Electrons at fillings 1/5, 2/5 and 4/5 of the lowest Landau level, with softened Coulomb repulsion

Spin-polarized electrons on the infinite plane are confined to the lowest Landau level, with ν particles per flux quantum. Lengths are in magnetic lengths ℓ, and energies in e²/ℓ. The Coulomb law is softened over a length 0.5. The pair potential is v(r) = 1/√(r² + 0.25), with transform v̂(k) = 2π exp(−0.5k)/k. We bound ε, the least interaction energy per particle less the uniform mean field, in this projected model.

Bounds are rounded outwards: lower ones and their terms down, and upper ones (the trial states' energies) up. Gaps and percentages come from the printed numbers.

The guiding centres Rⱼ have a structure factor s = ⟨|Σⱼ exp(ik·Rⱼ)|²⟩/N ≥ 0, averaged over angles and without the mean density's peak. Write x = k² and [f] = ∫s f exp(−x/2) dx. A particle has on average aₘ = 2ν − 2(−1)ᵐ + [Lₘ] ≥ 0 partners of relative angular momentum m, with Laguerre's Lₘ(x). The statistics make aₘ = 0 for even m. Pairs of holes can't be negative in number either, so aₘ ≥ 8 − 4/ν for odd m. With U = v̂/(4π), ε = ε₀ + [U]/2, where ε₀ = −½∫U exp(−x/2) dx = −0.438183, rounded down. Since s ≥ 0, any W ≤ U has [W] ≤ [U]. A certificate is a W whose moment the constraints bound from below. Interval arithmetic proves each inequality for all x > 0.

Those are the pair constraints. For three-fermion operators O, ⟨O†O + OO†⟩ ≥ 0 gives matrix conditions on the same unknowns. T2 is for a pair with odd m and a hole with angular momentum j about it, up to some m + j. Its diagonal is aₘ/4 + [ψ] ≥ 1, where ψ = 2(i!/(i + l)!) xˡ Lᵢ⁽ˡ⁾(x)² exp(−x/2), i = min(m, j) and l = |m − j|. T1 is for three particles, up to some total angular momentum, and starts with 3a₁ + a₃ ≥ 16 − 16/(3ν).

ν = 1/5.
W = 0.2955L₀ + 0.0908L₁ + 0.0286L₂ + 0.0085L₃ = 0.4234 − 0.1735x + 0.0541x²/2 − 0.0085x³/6 ≤ U

x | 0.5 | 1 | 1.8 | 4 | 7.6 | 10 | 15
U | 0.4965 | 0.3033 | 0.1905 | 0.0920 | 0.0457 | 0.0325 | 0.0186
W | 0.3432 | 0.2755 | 0.1905 | 0.0715 | 0.0453 | −0.0233 | −0.8741

So [W] = 0.4496 − 0.8468ν + 0.0908a₁ + 0.0085a₃, and ε ≥ −0.43819 + 0.14012 = −0.29807.

ν = 2/5.
W = 0.2501L₀ + 0.0627L₁ + 0.0166L₂ + 0.0044L₃ = 0.3338 − 0.1091x + 0.0298x²/2 − 0.0044x³/6 ≤ U

x | 0.5 | 1 | 2 | 2.8 | 4 | 7.2 | 10 | 15
U | 0.4965 | 0.3033 | 0.1743 | 0.1294 | 0.0920 | 0.0487 | 0.0325 | 0.0186
W | 0.2829 | 0.2389 | 0.1693 | 0.1290 | 0.0889 | 0.0470 | −0.0005 | −0.4252

So [W] ≥ 0.14389 + 0.0495a₁ + 0.0044(3a₁ + a₃ − 8/3), and ε ≥ −0.43819 + 0.07194 = −0.36625.

ν = 4/5. Use the first certificate again.

So [W] = 0.07006 + 0.0908(a₁ − 3) + 0.0085(a₃ − 3), and ε ≥ −0.438183 + 0.035030 = −0.403153.

Upper bounds come from Hartree–Fock states. Uniform occupation gives νε₀, and each density wave adds its direct energy less its exchange.

State | ν = 1/5 | ν = 2/5 | ν = 4/5
uniform occupation | −0.0876 | −0.1752 | −0.35054
stripes | −0.2409 (period 5.1) | −0.3093 (period 4.2) | −0.38887 (period 5.1)
triangular Wigner crystal | −0.2759 | −0.3278 | −0.39761 (of holes)
triangular crystal of 2-particle bubbles | −0.2069 | −0.3098 | −0.38038 (of holes)

Optimized lower bounds follow, first from the pair constraints up to a given m, and last with one group of them left out.

Constraints | ν = 1/5 | ν = 2/5 | ν = 4/5 | Time
s ≥ 0 alone | −0.4382 | −0.4382 | −0.43819 | –
m ≤ 1 | −0.3235 | −0.3723 | −0.40950 | 0.03 s
m ≤ 3 | −0.2980 | −0.3690 | −0.40314 | 0.03 s
m ≤ 5 | −0.2918 | −0.3674 | −0.40157 | 0.03 s
m ≤ 7 | −0.2907 | −0.3674 | −0.40130 | 0.03 s
m ≤ 11 | −0.2907 | −0.3667 | −0.40130 | 0.05 s
m ≤ 15 | −0.2905 | −0.3667 | −0.40126 | 0.08 s
m ≤ 19 | −0.2904 | −0.3667 | −0.40122 | 0.1 s
pairs and T1 to 15 | −0.2904 | −0.3649 | −0.40122 | 0.2 s
pairs and T2 to 4 | −0.2904 | −0.3667 | −0.40122 | 0.1 s
pairs and T2 to 10 | −0.2900 | −0.3592 | −0.40113 | 0.4 s
pairs and T1 to 15 and T2 to 16 | −0.2890 | −0.3579 | −0.40087 | 1 s
m ≤ 19 without the statistics' zeros | −0.2905 | −0.3688 | −0.40125 | –
m ≤ 19 without aₘ ≥ 0 | −0.3595 | −0.3792 | −0.40122 | –
m ≤ 19 without hole pairs | – | – | −0.41852 | –

With gaps relative to the best trial state's gain over uniform occupation:
At ν = 1/5, −0.2890 ≤ ε ≤ −0.2759 (7.0%); T1 and T2 close 9.7% of the gap that pairs leave.
At ν = 2/5, −0.3579 ≤ ε ≤ −0.3278 (20%); T1 and T2 close 23% of the gap that pairs leave.
At ν = 4/5, −0.40087 ≤ ε ≤ −0.39761 (6.9%); T1 and T2 close 9.7% of the gap that pairs leave.

The first amplitudes at the relaxations' optima are uncertified, and 0 means under 0.0005.

m | 1 | 3 | 5 | 7
pseudopotential Vₘ | 0.424 | 0.274 | 0.217 | 0.185
ν = 1/5: aₘ with pair constraints | 0 | 0 | 0 | 0.83
with T1 and T2 | 0 | 0 | 0.35 | 1.12
in the best trial state | 0.01 | 0.17 | 0.71 | 1.38
ν = 2/5: aₘ with pair constraints | 0 | 2.04 | 4.31 | 0.16
with T1 and T2 | 0.06 | 2.95 | 1.80 | 0.79
in the best trial state | 0.58 | 2.01 | 2.11 | 1.28
ν = 4/5: aₘ with pair constraints | 3.00 | 3.00 | 3.00 | 3.21
with T1 and T2 | 3.00 | 3.00 | 3.09 | 3.28
in the best trial state | 3.00 | 3.04 | 3.18 | 3.35